Barta's bound for the XXZ model on a ring of 6 with second-neighbour bonds

For 6 spins 1/2, H = Σ (−SᵢˣSⱼˣ − SᵢʸSⱼʸ + SᵢᶻSⱼᶻ) over 12 bonds: 1–2, 1–3, 1–5, 1–6, 2–3, 2–4, 2–6, 3–4, 3–5, 4–5, 4–6, 5–6. Bound the lowest energy E with total Sᶻ = 0, and the step from E to the lowest energy with Sᶻ = 1.

Bounds are rounded outwards (lower ones down, upper ones up) unless marked “about”. Errors and the step's range come from the printed bounds.

Every exchange element is −1/2, though the graph has odd loops, so E ≥ min Hψ/ψ for any ψ > 0 on the 20 configurations with 3 spins down. If a counts antiparallel bonds, ψ = 1 has Hψ/ψ = 3 − a. As a is at most 8 and averages 12×2×3×3/(6×5) = 36/5, −5 ≤ E ≤ −4.200.

Take ψ = tᵃ with t = 1.21. Exchanging an antiparallel bond's spins adds −½t^(the change in a) to the diagonal energy. The worst configuration at each a:
a | configurations | down spins of the worst | Hψ/ψ
8 | 12 | {1,2,4} | −1 − ½(4 + 4t⁻²) ≥ −4.367
6 | 8 | {1,2,3} | −½(6t²) ≥ −4.393
So E ≥ −4.393. Raising t worsens the row a = 6, and lowering it a = 8. Numerically, those values of a hold 24% and 76% of the true state's weight.

For comparison, H is half the sum of the stars of 4 bonds around every site, with the minima −(4 + 2)/4, so E ≥ ½(−6×1.5) = −4.5.

The eigenvector certifies −4.37229 ≤ E ≤ −4.37228. Barta's and Rayleigh's bounds, each optimized, with parameters counted after symmetry and errors relative to that upper end:
  tᵃ (1 parameter): −4.37229 (<0.001%) and −4.37228 (<0.001%)
  + pairs at distance 2 (1 parameter): −4.37229 (<0.001%) and −4.37228 (<0.001%)
Rayleigh's best t is about 1.207, and at its unrounded value Barta's bound is about −4.37229.

With 2 spins down, such functions give [−3.56156, −3.56155]. So by them alone the step lies between −3.56156 + 4.37228 = 0.81072 and −3.56155 + 4.37229 = 0.81074. That sector's eigenvector certifies [−3.56156, −3.56155], and the two eigenvectors put the difference in [0.81072, 0.81074].